Weighted clusters for a compass-type model on the J₁–J₂ square lattice, K = (−1, −0.5)

Spins 1/2 with Pauli matrices σ = (X, Y, Z) sit on the infinite J₁–J₂ square lattice. Its 2D cell has one site (A), and A(1,0) is A shifted by (1,0) cells. Each cell's four bonds form two symmetry classes:
class 1, K₁ = −1: x-bond A–A(1,0); y-bond A–A(0,1) (first neighbours, making a connected net)
class 2, K₂ = −0.5: z-bonds A–A(1,1), A–A(1,−1) (second neighbours, making separate nets)
H = Σ K σᵞᵢσᵞⱼ counts each bond once. Here γ is the bond's own axis. Bound the ground-state energy per site, e.

Bounds are rounded outwards (lower ones down, upper ones up). Unless stated otherwise, gaps and percentages come from the printed numbers.

Let k₁, k₂ be the means of ⟨σᵞσᵞ⟩ over each class. Then e = −2k₁ − k₂. A symmetry that permutes the bonds' axes permutes X, Y and Z with them, by a rotation that includes time reversal if the permutation is odd. A site's half of its bonds splits by axis into anticommuting sums, with norms (1, 1, 1) at A. Their squares add, so e ≥ −√(1² + 1² + 1²) ≥ −1.7321.

Any state bounds e from above. These repeat a unit along the given cell vectors, perhaps with commuting or disjoint gates on top, so that interval arithmetic can evaluate them on the infinite lattice.
optimized unit | repeated by | e ≤
one unentangled spin | (1,0) (0,1) | −1 + 10⁻⁶
one spin with 4 commuting gates exp(−iθSᶻSᶻ), one a bond, in local axes | (1,0) (0,1) | −1.2311
one 15-site cluster | (4,1) (1,4) | −1.1894
one 15-site cluster joined by two 4-site and one 3-site gate | (4,1) (1,4) | −1.2483

For Anderson's cluster bound, spread one cell's total couplings, −2 for k₁ and −1 for k₂, over the matching terms in a cluster, to make an operator W. Averaged over its symmetry copies, ⟨W⟩ = e in the ground state, so e ≥ λ for its lowest eigenvalue λ. The weights can be tuned, and other terms added with weights that cancel over equivalent places, since neither changes that average. These are six of 50 clusters tried with tuned weights, each the best trade-off of bound and simplicity in its size range, except IV, picked as a weaker contrast:
I, a triangle with two of its twelve neighbours: A, A(1,0), A(0,−1), A(1,1), A(−1,−1)
II, a tetrahedron with three of its twelve neighbours: A, A(1,0), A(0,−1), A(1,−1), A(−1,−2), A(−1,−1), A(0,−2)
III, A with its eight neighbours: A, A(1,0), A(−1,0), A(0,1), A(0,−1), A(1,1), A(1,−1), A(−1,1), A(−1,−1)
IV, A with four of its eight neighbours and four further sites: A, A(1,0), A(−1,0), A(0,1), A(0,−1), A(2,0), A(−2,0), A(0,2), A(0,−2)
V, a triangle with eight of its twelve neighbours: A, A(1,0), A(0,−1), A(1,−1), A(−1,1), A(−1,0), A(0,1), A(1,1), A(−1,−1), A(2,−1), A(1,−2)
VI, a class-1 bond with its ten neighbours and two further sites: A, A(1,0), A(−1,0), A(2,0), A(−2,0), A(3,0), A(0,1), A(0,−1), A(1,1), A(1,−1), A(−1,1), A(−1,−1), A(2,1), A(2,−1)

The table has certified lower bounds on e, with the number of free weights in brackets. The gap is from a row's best bound to the best trial state's energy, relative to that energy's magnitude, 1.2483.
cluster | sites | bonds by class | equal weights | tuned weights | added pair terms | added four-site terms | gap | seconds
I | 5 | 4+3 | −1.6185 | −1.5881 (2) | −1.5881 (6) | −1.5867 (12) | 27% | 0.1
II | 7 | 8+6 | −1.4802 | −1.4495 (3) | −1.4495 (7) | −1.4286 (25) | 14% | 0.4
III | 9 | 12+8 | −1.4749 | −1.4088 (2) | −1.3994 (8) | −1.3836 (78) | 11% | 4
IV | 9 | 8+4 | −1.8745 | −1.7205 (1) | −1.5342 (6) | −1.5163 (12) | 21% | 0.8
V | 11 | 14+11 | −1.4558 | −1.3765 (13) | −1.3684 (64) | not run | 9.6% | 17
VI | 14 | 19+16 | −1.4217 | −1.3573 (9) | −1.3349 (62) | not run | 6.9% | 65
On VI, tuned weights close 37% of the gap from −1.4217 and added pair terms 13%. The 7 sites of II beat the 9 of IV by 0.0877.

Number the sites of VI from 1 to 14. Each row's terms share its weight evenly.
for | terms | equal weight | mean in a ground state of that W | tuned weight
k₁ | 1–2 | −2/19 | 0.543 | −0.26
k₁ | 1–3, 2–4 | −4/19 | 0.570 | −0.31
k₁ | 1–7, 1–8, 2–9, 2–10 | −8/19 | 0.309 | −0.74
k₁ | 3–5, 4–6 | −4/19 | 0.620 | −0.07
k₁ | 3–11, 3–12, 4–13, 4–14 | −8/19 | 0.383 | −0.24
k₁ | 7–9, 8–10 | −4/19 | 0.711 | −0.16
k₁ | 7–11, 8–12, 9–13, 10–14 | −8/19 | 0.656 | −0.22
k₂ | 1–9, 1–10, 2–7, 2–8 | −0.25 | 0.356 | −0.45
k₂ | 1–11, 1–12, 2–13, 2–14 | −0.25 | 0.415 | −0.26
k₂ | 3–7, 3–8, 4–9, 4–10 | −0.25 | 0.324 | −0.25
k₂ | 5–11, 5–12, 6–13, 6–14 | −0.25 | 0.491 | −0.04
Equal weights let k₁ be 0.309 on 1–7 but 0.711 on the equivalent 7–9. Tuning gives these two terms the weights −0.19 and −0.080, and both means become 0.444 in a mixture of the tuned W's lowest states. With these rounded weights, interval Cholesky factorization proves W ≥ −1.3574, so e ≥ −1.3574. The table's −1.3573 comes from a separate certificate, with the weights tuned to seven decimals.

That optimum still tells apart operators that the lattice makes equivalent. Added terms equalize the sets (a), (b) and (c) in turn, each the best of up to four tried, using twelve of the 53 further free weights.
set | added terms | mean just before its turn | weight
(a) | Z₁Z₄, Z₂Z₃ | 0.385 | −0.12
(a) | Z₂Z₆, Z₁Z₅ | 0.351 | −0.07
(a) | Z₇Z₈, Z₉Z₁₀ | 0.519 | 0.05
(a) | Z₇Z₁₃, Z₈Z₁₄, Z₉Z₁₁, Z₁₀Z₁₂ | 0.485 | 0.1
(a) | Z₁₁Z₁₂, Z₁₃Z₁₄ | 0.600 | 0.04
(b) | X₁X₄, X₂X₃ | 0.365 | −0.03
(b) | X₂X₆, X₁X₅ | 0.316 | −0.07
(b) | Y₇Y₈, Y₉Y₁₀ | 0.432 | 0.1
(b) | X₇X₁₃, X₈X₁₄, X₉X₁₁, X₁₀X₁₂ | 0.353 | −0.02
(b) | Y₁₁Y₁₂, Y₁₃Y₁₄ | 0.439 | 0.02
(c) | Y₁Y₄, Y₂Y₃ | −0.069 | −0.03
(c) | Y₂Y₆, Y₁Y₅ | −0.065 | −0.01
(c) | X₇X₈, X₉X₁₀ | 0.077 | 0.01
(c) | Y₇Y₁₃, Y₈Y₁₄, Y₉Y₁₁, Y₁₀Y₁₂ | −0.052 | 0.02
(c) | X₁₁X₁₂, X₁₃X₁₄ | 0.110 | 0.01
The eleven earlier weights are now −0.34, −0.37, −0.9, −0.03, −0.21, −0.07, −0.08, −0.47, −0.42, −0.13, 0.02. With this rounding, W ≥ −1.3370, so e ≥ −1.3370, a gain of 0.0204. With unrounded weights, the three steps bring 65%, 26% and 9% of the gain. The table's −1.3349 comes from a separate certificate, with all 62 free weights tuned to seven decimals.

The best lower bound is the table's entry for VI with added pair terms, whose certificate isn't printed. So −1.3349 ≤ e ≤ −1.2483, which is 0.2483 to 0.3349 below the unentangled state's −1. Diagonalizing 16 sites with periods (4,0) (0,4) gives an uncertified −1.3186.
uncertified mean | optimum of cluster VI | best trial state | difference × coefficient in e
k₁ | 0.4406 | 0.2514 | 0.3784
k₂ | 0.4535 | 0.7456 | −0.2921
The last column adds up to 0.0863, which differs from cluster VI's gap of 0.0866 owing to rounding.

Retuning cluster V, without added terms, at other values of K₂ gives these bounds, beside its uncertified means:
K₂ | e ≥ | k₁ | k₂
−1.1 | −2.3370 | 0.15 | 0.93
−0.9 | −1.9737 | 0.19 | 0.88
−0.7 | −1.6377 | 0.27 | 0.78
−0.3 | −1.2617 | 0.58 | 0.15
−0.1 | −1.2243 | 0.61 | 0.04
0.3 | −1.2617 | 0.58 | −0.15
Used as a trial state at another K₂, the original ground state has energy e + (2k₂)(K₂ + 0.5), which can't be below that row's bound. Since e ≤ −1.2483, K₂ = −0.1 gives k₂ ≥ (−1.2243 + 1.2483)/0.8 ≥ 0.030 and K₂ = −0.9 gives k₂ ≤ (−1.9737 + 1.2483)/(−0.8) ≤ 0.907.